Casimir bounds for spins 1/2 on a 12-site fragment of the body-centred cubic lattice

All 12 sites have spin s = 1/2. H = Σ J Sᵢ·Sⱼ over 21 bonds:
J = 1 on 1–3, 1–5, 2–3, 2–4, 2–5, 2–6, 3–7, 3–8, 3–9, 3–10, 4–8, 4–10, 5–9, 5–10, 6–10, 7–11, 8–11, 8–12, 9–11, 10–11, 10–12
Bound E₀, the lowest of its 4096 energies, by splitting H into solvable pieces.

Bounds are rounded outwards (lower ones down, upper ones up). Gaps, the slack and its shares come from the printed numbers.

If H is a sum of pieces, E₀ is at least the sum of their lowest eigenvalues. S(A) sums the spins on the sites A, so S(A)² = Σ s(s+1) + 2Σ Sᵢ·Sⱼ. Two such spins of sizes a and b, coupled to c (written a ⊗ b → c), have S(A)·S(B) = [c(c+1) − a(a+1) − b(b+1)]/2. Images are under the 4 symmetries generated by (1 6)(2 5)(3 10)(4 9)(7 12)(8 11) and (1 7)(2 8)(5 11)(6 12).

Minimizing each bond, E₀ ≥ −21×(1/2)×(1/2 + 1) = −15.75. That would need S₃·S(1,2,7,8,9,10) = −6×0.75 = −4.5, below its minimum −2.

A star is a site with some of its neighbours. A linear program shares the couplings among stars:
  0.5 S₃·S(1,2,7,8,9,10) ≥ −0.5×(1/2)×(3 + 1) = −1; likewise S₁₀·S(3,4,5,6,11,12)
  0.5 S₃·S(1,2,7,8,9) ≥ −0.5×(1/2)×(5/2 + 1) = −0.875; likewise S₁₀·S(4,5,6,11,12)
  0.5 S₂·S(4,5,6) ≥ −0.5×(1/2)×(3/2 + 1) = −0.625; likewise S₅·S(1,2,9), S₈·S(4,11,12) and S₁₁·S(7,8,9)
  0.5 S₂·S(4,6) ≥ −0.5×(1/2)×(1 + 1) = −0.5; likewise S₅·S(1,9), S₈·S(4,12) and S₁₁·S(7,9)
Pairs in several pieces get their full J: 2×0.5 = 1 on 1–3, 1–5, 2–3, 2–4, 2–5, 3–9, 3–10 (and pairs equivalent by symmetry). So E₀ ≥ −2×1 − 2×0.875 − 4×0.625 − 4×0.5 = −8.25. Bicliques such as S(2,10)·S(3,4,5,6) gain nothing.

Any state's mean energy bounds E₀ from above. A collinear state with 3, 4, 5, 6, 11, 12 down satisfies every bond and gives −21×0.25 = −5.25. In a coupled state Sᵢ acts as gᵢS(A) (projection theorem), with g = 1 at first. Joining A to B adds the energy K times the product S(A)·S(B), where K = Σ J gᵢgⱼ over the bonds between them:
  Align S(1,2,9,10) to 2: g = 1/4.
  Align S(3,4,11,12) to 2: g = 1/4.
  S(1,2,9,10) with S₅, 2 ⊗ 1/2 → 3/2: product (3.75 − 6 − 0.75)/2 = −1.5, K = 4×1×(1/4) = 1, energy −1.5; g scales by (6 − 1.5)/3.75 = 6/5 and −1/5.
  S(1,2,5,9,10) with S₇, 3/2 ⊗ 1/2 → 2: product (6 − 3.75 − 0.75)/2 = 0.75, K = 0, energy 0; g scales by (3.75 + 0.75)/6 = 3/4 and 1/4.
  S(1,2,5,7,9,10) with S₆, 2 ⊗ 1/2 → 3/2: product (3.75 − 6 − 0.75)/2 = −1.5, K = 2×1×(9/40) = 0.45, energy −0.675; g scales by (6 − 1.5)/3.75 = 6/5 and −1/5.
  S(1,2,5,6,7,9,10) with S₈, 3/2 ⊗ 1/2 → 2: product (6 − 3.75 − 0.75)/2 = 0.75, K = 0, energy 0; g scales by (3.75 + 0.75)/6 = 3/4 and 1/4.
  S(1,2,5…10) with S(3,4,11,12), 2 ⊗ 2 → 0: product (0 − 6 − 6)/2 = −6, K = 9×1×(81/400)×(1/4) + 2×1×(9/40)×(1/4) + 4×1×(1/4)×(1/4) = 1309/1600, energy −3927/800.
So E₀ ≤ −1.5 − 0.675 − 3927/800 = −5667/800, with S = 0.

method | certified E₀ | relative gap to −7.4974
21 bonds | ≥ −15.7500 | 110%
+ 170 stars | ≥ −8.2500 | 10%
+ 46 bicliques | ≥ −8.2500 | 10%
+ mixtures of S(A)², S(B)², S(A)·S(B) on pairs, ≤ 6 connected sites, stars or bicliques (0.2 s) | ≥ −8.2500 | 10%
SDP, ⟨O†O⟩ ≥ 0 for O linear in the spins (22 moments, <0.1 s) | ≥ −15.7501 | 110%
SDP, O quadratic (427 moments, 0.3 s) | ≥ −7.5203 | 0.31%
collinear | ≤ −5.2500 | 30%
coupled | ≤ −7.0837 | 5.5%
diagonalization (blocks ≤ 297, <0.1 s) | −7.4975 to −7.4974 | 0

Uncertified ⟨Sᵢ·Sⱼ⟩, averaged over images, in the ground state (coupled state in brackets): −0.360 (−0.321) on 1–3, −0.461 (−0.356) on 1–5, −0.280 (−0.339) on 2–3, −0.379 (−0.339) on 2–4, −0.300 (−0.375) on 2–5, −0.349 (−0.304) on 3–9, −0.279 (−0.304) on 3–10. The last split's slack, −7.4974 + 8.25 = 0.7526, divides among its pieces by how far their means in that state (from unrounded correlations) exceed their minima:
piece | mean | minimum | share with images
0.5 S₂·S(4,6) | −0.420 | −0.5 | 43%
0.5 S₂·S(4,5,6) | −0.570 | −0.625 | 29%
0.5 S₃·S(1,2,7,8,9) | −0.814 | −0.875 | 16%
0.5 S₃·S(1,2,7,8,9,10) | −0.954 | −1 | 12%

Diagonalization finds S = 0 for the ground state. It puts other total spins, led by 1, above −7.1115, so at least 0.3859 higher.